The best shape of cluster for the Falicov–Kimball model on the square lattice with diagonal bonds at n = 1

Spin-½ electrons move on an infinite two-dimensional lattice. The bond vectors, in the lattice basis, are of two types:
  α (sides): (1,0), (0,1), with t↑ = 1
  β (diagonals): (1,1), (1,−1), with t↑ = 0.25
Each site has eight bonds.

  H = −Σ_bonds t↑ T↑_ij + Σ_sites U d_i,

with T↑_ij = c†_i↑ c_j↑ + h.c., n_i = n_i↑ + n_i↓ and d_i = n_i↑ n_i↓. Here U = 4. There is n = 1 electron per site, with any magnetization, and e is the ground-state energy per site.

Which of these clusters of six sites gives the highest lower bound on e? Sites are named by position, so 10 is the site at (1,0).
  (a) 00 02 04 11 13 21
  (b) 01 02 10 21 23 32
  (c) 00 01 03 12 22 31
  (d) 00 01 02 11 20 22
  (e) 01 02 10 11 21 30
  (f) 01 02 10 11 21 22
  (g) 00 01 02 10 11 20
  (h) 01 02 10 11 12 21
  (i) 00 01 02 10 11 12

Bounds are rounded outwards (lower ones down, upper ones up). Gaps come from the printed numbers.

Averaging a ground state over the lattice's symmetries keeps its energy and gives equivalent terms equal means. So if a cluster operator h has the same total coefficient, for each type of term, as one cell of H − μ Σ n_i, then e − μ = ⟨h⟩, which is at least the lowest level λ of h over all sectors of particle number and Sᶻ. Each bound has its own best μ, and a cluster's means refer to a mixture of the lowest states of h with the right density. A cell has two α bonds and two β bonds, so with the sites numbered as listed, equal weights are:
cluster | bonds | shape | weight of a bond (α, β) | of a site
(a) | α 46, β 14 24 25 35 | tree | 2, 1/2 | 1/6
(b) | α 12, β 13 34 46 56 | path | 2, 1/2 | 1/6
(c) | α 12 45, β 24 34 56 | tree | 1, 2/3 | 1/6
(d) | α 12 23 24, β 14 34 45 46 | two triangles, two dangling sites | 2/3, 1/2 | 1/6
(e) | α 12 14 34 45, β 13 24 35 56 | three triangles, one dangling site | 1/2, 1/2 | 1/6
(f) | α 12 14 34 45 56, β 13 24 35 46 | four triangles | 2/5, 1/2 | 1/6
(g) | α 12 14 23 25 45 46, β 15 24 35 56 | six triangles | 1/3, 1/2 | 1/6
(h) | α 12 14 25 34 45 46, β 13 15 24 36 56 | seven triangles | 1/3, 2/5 | 1/6
(i) | α 12 14 23 25 36 45 56, β 15 24 26 35 | eight triangles | 2/7, 1/2 | 1/6

Upper bounds come from trial states. Uncorrelated sites, filled at random so as to minimize just the on-site terms, have energy 0. A Hartree–Fock state in a doubled cell (local spins up to 0.45, hardly any net spin, densities that differ by up to 0.22 on equivalent sites) gives e ≤ −0.3656. Separate strips holding 3/4 of the bonds, in matrix-product states of bond dimension 20, give e ≤ −0.3164. A gap is the distance from a lower bound to −0.3656, relative to the energy 0.3656 gained over the uncorrelated sites.

Each bound is at its best μ. N lists the particle numbers in one optimal mixture, with uncertified probabilities.
cluster | equal weights | optimized weights | gap | N | seconds
(a) | −1.7459 | −1.2639 | 246% | 2 (0.01), 3 (0.03), 4 (0.13), 5 (0.10), 6 (0.43), 7 (0.18), 8 (0.07), 9 (0.04), 10 (0.01) | 3
(b) | −1.7635 | −1.2913 | 253% | 2 (0.01), 3 (0.04), 4 (0.06), 5 (0.11), 6 (0.53), 7 (0.13), 8 (0.10), 9 (0.01), others (0.01) | 2
(c) | −1.4756 | −1.2639 | 246% | 5 (0.15), 6 (0.69), 7 (0.15), others (0.01) | 9
(d) | −0.9612 | −0.6557 | 79% | 4 (0.011), 5 (0.263), 6 (0.484), 7 (0.203), 8 (0.032), 9 (0.006), others (0.001) | 2
(e) | −0.8786 | −0.6045 | 65% | 5 (0.094), 6 (0.811), 7 (0.095) | 6
(f) | −0.7651 | −0.5680 | 55% | 4 (0.009), 5 (0.029), 6 (0.918), 7 (0.026), 8 (0.011), others (0.007) | 3
(g) | −0.6657 | −0.5344 | 46% | 5 (0.013), 6 (0.974), 7 (0.013) | 2
(h) | −0.6558 | −0.4829 | 32% | 5 (0.073), 6 (0.854), 7 (0.073) | 2
(i) | −0.5724 | −0.5105 | 40% | 6 | 1

Cluster (h) is best after optimization, while with equal weights (i) is best. Here a cluster with more bonds always gives the better optimized bound. Reweighting helps (a) most, by 0.4820.

The weights of (b), at μ = 2, round to
  h = −2 T↑_12 − 0.5 T↑_13 + 4 d_1 − 2 n_1.
With 0, 1, 2, … electrons the lowest levels are about 0.00, −3.291, −3.291, −3.291, −3.291, −3.291, −3.291, −3.291, −3.291, −3.291, −3.291, −3.291, 0.00. The proved minimum gives e ≥ −3.2913 + 2 = −1.2913.

The weights of (i), at μ = 1.84, round to
  h = −1.22(T↑_12 + T↑_23 + T↑_45 + T↑_56)/4 − 0.18(T↑_14 + T↑_36)/2 − 0.6 T↑_25 − 0.5(T↑_15 + T↑_24 + T↑_26 + T↑_35)/4 + 0.58(d_1 + d_3 + d_4 + d_6)/4 + 3.42(d_2 + d_5)/2 − 0.26(n_1 + n_3 + n_4 + n_6)/4 − 1.58(n_2 + n_5)/2.
The levels are about 0.00, −1.64, −2.05, −2.20, −2.305, −2.326, −2.351, −2.341, −2.325, −2.20, −2.03, −1.25, 0.32. The proved minimum gives e ≥ −2.3506 + 1.84 = −0.5106. A separate certificate, not shown, has less rounded coefficients, and its own minimum over all particle numbers gives −0.5105.

For (h), at μ = 1.85, h is the sum over rows of the coefficient times the average of the operators.
operators | equal share | mean at equal shares (uncertified) | optimized coefficient, rounded
T↑_ij on α bonds, total −2:
  T↑_12, T↑_25 | 1/3 | 0.50 | −0.19
  T↑_14, T↑_45 | 1/3 | 0.34 | −0.96
  T↑_34, T↑_46 | 1/3 | 0.54 | −0.85
T↑_ij on β bonds, total −0.5:
  T↑_13, T↑_56 | 2/5 | 0.09 | −0.1
  T↑_15 | 1/5 | 0.26 | −0.07
  T↑_24 | 1/5 | −0.13 | −0.32
  T↑_36 | 1/5 | 0.22 | −0.01
d_i, total 4:
  d_1, d_5 | 1/3 | 0.13 | 0.5
  d_2 | 1/6 | 0.00 | 0.2
  d_3, d_6 | 1/3 | 0.11 | 0.04
  d_4 | 1/6 | 0.00 | 3.26
n_i, total −1.85:
  n_1, n_5 | 1/3 | 1.13 | −0.22
  n_2 | 1/6 | 0.82 | −0.11
  n_3, n_6 | 1/3 | 1.11 | −0.02
  n_4 | 1/6 | 0.70 | −1.5
The levels are about 0.00, −2.02, −2.14, −2.23, −2.317, −2.334, −2.338, −2.332, −2.324, −2.312, −2.10, −1.87, 0.30. The proved minimum gives e ≥ −2.3377 + 1.85 = −0.4877. A separate certificate with less rounded coefficients gives −0.4829. Equal weights let ⟨n_1⟩ exceed ⟨n_4⟩ by 0.43, and the optimum brings both to about 1.00.

The gap 0.1173 of (h) splits among the terms of H by the difference of their uncertified means:
term | coefficient per site | mean in the bound | in the best trial state | part of the gap
T↑_ij on α bonds | −2 | 0.3550 | 0.2926 | 0.125
T↑_ij on β bonds | −0.5 | 0.2240 | 0.0000 | 0.112
d_i | 4 | 0.0848 | 0.0549 | −0.120

Two shapes can share H, each adding its own λ. Pairing (h) with (i) gives −0.4818, and pairing it with (a), (b), (c), (d), (e), (f) or (g) gains nothing at this precision.

Result: −0.4818 ≤ e ≤ −0.3656, a gap of 32%. The lower bound comes from pairing (h) with (i), by a separate certificate that is not shown.

With U tripled, the optimized bounds become (a) −0.6229, (b) −0.6401, (c) −0.6229, (d) −0.2578, (e) −0.2377, (f) −0.2281, (g) −0.2152, (h) −0.1800 and (i) −0.2130, so the lead is unchanged.